Barta bounds for the 4fδ level of SH¹⁶⁺ at R = 0.4

An electron in ℝ³ has H = −½Δ − 16/r_A − 1/r_B in atomic units, with A and B fixed 0.4 apart. With ξ = (r_A+r_B)/0.4 and η = (r_B−r_A)/0.4, 4fδ is ρ²e^(2iφ)f(ξ)g(η), in cylindrical ρ and φ, where f has no node and g has one node. We enclose its energy E without any integral.

Bounds are rounded outwards (lower ones down, upper ones up). Gaps come from the printed bounds.

For E = −(25/2)p², 2r_Ar_B(H−E) acts on fg as the sum of
X = −(ξ²−1)∂² − 6ξ∂ + p²(ξ²−1) − 6.8ξ and Y = −(1−η²)∂² + 6η∂ + p²(1−η²) − 6η.
X's lowest eigenvalue α and Y's second β grow with p and cancel at 4fδ, so α + β ≥ 0 at some p proves E ≥ −(25/2)p². Barta's inequality, applied between the nodes, keeps them within the ranges of Xf/f and Yg/g for trial functions with the right numbers of nodes. These ratios have poles unless Xf and Yg vanish at the nodes.

From below, take p = 0.853, t = (ξ−1)/(ξ+1) in [0,1), and f = (ξ+1)^(0.99) e^(−0.853ξ)h(t). Then Xf/f has the term (1.706×3.99 − 6.8)ξ ≥ 0.00694, and the rest is −4.6589 − 2.9601t − [t(1−t)²h″ + (3 − 3.432t − 2.98t²)h′]/h. Put h = exp(∫v dt) with v = 0.42. That makes the rest
−5.9189 − 1.6951t + 1.6044t² − 0.1764t³,
whose turning and end values are −5.9189 at t = 0, −6.3968 at 0.58 and −6.1860 at 1. Adding the ξ term's 0.00694, α ≥ −6.390.
Put g = (η−0.24)exp(∫v dη) with v = ℓ + (η−0.24)(0.02), where ℓ ≈ 0.7640 has the least degree that makes Yg vanish at 0.24. Then Yg/g = 0.7276 − 6η − 0.7276η² − (1−η²)(0.5964 + 0.0304η + 0.0004η²) + 6η(0.7592 + 0.02η) − (−6.3267 − 1.5280η − 0.04η²), the last bracket coming from differentiating the factor (η−0.24). That is
6.4579 + 0.0529η + 0.0284η² + 0.0304η³ + 0.0004η⁴,
which runs from 6.4035 at η = −1 to 6.5700 at 1. So β ≥ 6.403, α + β ≥ 0.013, and E ≥ −(25/2)(0.853)² ≥ −9.096. Here and below, coefficients are shown rounded, but each step and value uses the exact ones.

From above, take p = 0.83, and f = (ξ+1)^(1.09) e^(−0.83ξ)h(t). Then Xf/f has the term (1.66×4.09 − 6.8)ξ ≤ −0.0106, and the rest is −5.079 − 3.368t − [t(1−t)²h″ + (3 − 3.14t − 3.18t²)h′]/h. Put h = exp(∫v dt) with v = 0.5. That makes the rest
−6.579 − 2.048t + 2.09t² − 0.25t³,
whose turning and end values are −6.579 at t = 0, −7.115 at 0.54 and −6.788 at 1. Adding the ξ term's −0.0106, α ≤ −6.59.
Put g = (η−0.24)exp(∫v dη) with v ≈ 0.764, which makes Yg vanish at 0.24. Then Yg/g = 0.689 − 6η − 0.689η² − (1−η²)(0.584) + 6η(0.764) − (−6.367 − 1.528η)
= 6.472 + 0.112η − 0.105η²,
whose turning and end values are 6.255 at η = −1, 6.502 at 0.53 and 6.479 at 1. So β ≤ 6.51, α + β ≤ −0.08, and E ≤ −(25/2)(0.83)² ≤ −8.61.

At p = 0.853, α's floor −6.390 becomes −7.62 without the coefficient 0.42. At p = 0.853, β's floor 6.403 becomes 5.05 with the node 0.24 at 0.19, 5.10 with the node 0.24 at 0.29 and 6.25 without the coefficient 0.02. Without (ξ+1)^(0.99), Xf/f would fall like −1.682ξ and give no bound.

Tuning p, the nodes and the polynomials in the two exponents, of the listed degrees in t and η, gives these bounds on E. It starts from a fit to the finite-difference results below. The slack is how far the floors lie under α and β at the true p.
degrees | lower | upper | gap/(−E) | slack under α, β | time
0, 1 | −9.83 | −7.44 | 26% | 1, 0.1 | 30 ms
0, 2 | −9.75 | −7.44 | 26% | 1, 0.007 | 40 ms
1, 3 | −9.04 | −8.78 | 2.9% | 0.02, 0.0006 | 50 ms
1, 4 | −9.04 | −8.78 | 2.9% | 0.02, 1×10⁻⁵ | 60 ms
2, 5 | −9.0224 | −9.0168 | 0.062% | 0.003, <10⁻⁶ | 60 ms
3, 7 | −9.02047 | −9.01981 | 0.0073% | 0.0001, <10⁻⁶ | 80 ms
4, 9 | −9.020413 | −9.020381 | 0.00035% | 2×10⁻⁵, <10⁻⁶ | 90 ms

Finite differences, uncertified, give E ≈ −9.02040 and α = −β ≈ −6.465, with g vanishing at η ≈ 0.237.